A spin-4 Bose gas with collision energies 0, 3, 7, 7, 9: bounds for all particle numbers

N bosons of spin f = 4 share one spatial mode, so each has 9 states. With n_F the number of pairs of total spin F = 0, 2, 4, 6, 8,
H = 3 n₂ + 7 n₄ + 7 n₆ + 9 n₈.
Bound the ground-state energy E_N for every N, and the energy per pair e = lim 2E_N/N².

Bounds are rounded outwards (lower ones down, upper ones up), and the certificate's constant and x_F terms down. Gaps and percentages come from the printed numbers.

The energy per pair is linear in the fractions x_F of pairs with each F, and any condensate bounds it from above. In one Zeeman state the x_F are squared Clebsch–Gordan coefficients, and the energies are about 9 for |4⟩, 8.067 for |3⟩, 7.862 for |2⟩, 6.917 for |1⟩ and 6.406 for |0⟩. The lowest has x = (1/9, 100/693, 162/1001, 20/99, 490/1287). Among all superpositions of two Zeeman states, the following have the two lowest interior minima. The state √p |4⟩ + √(1 − p) |−4⟩ has 9 p² + 9 (1 − p)² + (40954/6435) p(1 − p), which is 39196/6435 ≤ 6.092 at p = 1/2. The state √p |1⟩ + √(1 − p) |−1⟩ has at most 6.9175 p² + 6.9175 (1 − p)² + 11.1702 p(1 − p), which is at most 6.252 at p = 1/2. A search over all 9 amplitudes finds nothing below the best of these, so e ≤ 6.092, with x ≈ (0.111, 0.283, 0.098, 0.008, 0.500).

For k = 1, …, 8, the rank-k multipole's square, N + 2 Σ R_k(F) n_F with the 6j symbol R_k(F) = 9{4 4 F; 4 4 k}, isn't negative. So G_k = Σ R_k(F) x_F ≥ −1/(N − 1), which tends to 0. Minimizing over the x_F under such conditions bounds e from below. Start from e ≥ 0 at x₀ = 1, and each time impose the violated one that gains most.
1. G₁ = (−20 x₀ − 17 x₂ − 10 x₄ + x₆ + 16 x₈)/20 is −1 there. Imposing G₁ ≥ 0 gives e ≥ 5.000, at x₀ = 4/9 and x₈ = 5/9. In its place, G₃ (which was −1.0) would give 4.255, G₇ (which was −1.0) would give 2.391 and G₅ (which was −1.0) would give 2.095.
2. G₃ = (−770 x₀ − 167 x₂ + 365 x₄ − 119 x₆ + 196 x₈)/770 is −10/33 there. Imposing G₃ ≥ 0 gives e ≥ 6.004, at x₀ = 2/57, x₂ = 280/627 and x₈ = 325/627. In its place, G₇ (which was −0.44) would give 5.853 and G₅ (which was −0.43) would give 5.716.
3. G₆ = (2860 x₀ − 1469 x₂ + 1030 x₄ + 601 x₆ + 16 x₈)/2860 is −0.191 there. Imposing G₆ ≥ 0 gives e ≥ 6.077, at x₀ = 1/9, x₂ = 200/693, x₄ = 2/21 and x₈ = 50/99.
All 8 now hold. As Σ x_F = 1,
3 x₂ + 7 x₄ + 7 x₆ + 9 x₈ ≥ 6.0771 + 2.34 G₁ + 4.12 G₃ + 0.382 G₆ + 1.3623 x₆,
so for every N, 6.0771 N(N − 1) − 6.842 N ≤ 2E_N ≤ (39196/6435) N(N − 1). This certificate is rounded.

Unrounded, the best condensate has G₁ = 0, G₂ ≈ 0.51, G₃ = 0, G₄ ≈ 0.098, G₅ = 0, G₆ ≈ 0.0056, G₇ = 0, G₈ ≈ 0.26. With its energy rounded up to 6.092, the excess of 0.0149 over 6.0771 comes from the certificate's terms (multiplier times value in the unrounded state), led by 1.3623·0.00808 for x₆ (74%) and 0.382·0.00559 for G₆ (14%). The other 12% is rounding.

Any q of the bosons have at least the q-particle ground energy, so that energy per pair also bounds e. It can be taken for the plain H, or after subtracting the best multiples of the G_k.
q | levels | e ≥, plain | e ≥, with G_k | gap | time
2 | 5 | 0.000 | 6.077 | 1.4% | 1 ms
3 | 13 | 4.186 | 6.078 | 1.3% | 0.1 s
4 | 33 | 4.186 | 6.080 | 1.1% | 0.3 s
6 | 151 | 4.986 | 6.083 | 0.85% | 0.5 s
8 | 526 | 5.315 | 6.084 | 0.75% | 2 s
Gaps are shares of 322/45 − 6.092, the gain over the mean pair energy. So 6.084 ≤ e ≤ 6.092, with the lower bound from the row q = 8, whose own certificate isn't printed. With the energy capped at that upper bound, the linear program proves that the optimal condensate has 0.108 ≤ x₀ and a spin per boson, √(20 G₁), of at most 0.28.

At finite N, the bounds on E_N are:
N | ≥ (same certificate) | ≥ (linear program at this N) | ≤ (diagonalization) | ≤ (condensate)
6 | 70.6 | 72.0 | 74.8 | 91.4
8 | 142.7 | 144.1 | 148.9 | 170.6
9 | 187.9 | 189.1 | 197.8 | 219.3
12 | 360.0 | 360.2 | 370.0 | 402.1
16 | 674.5 | 674.6 | 688.5 | 731.0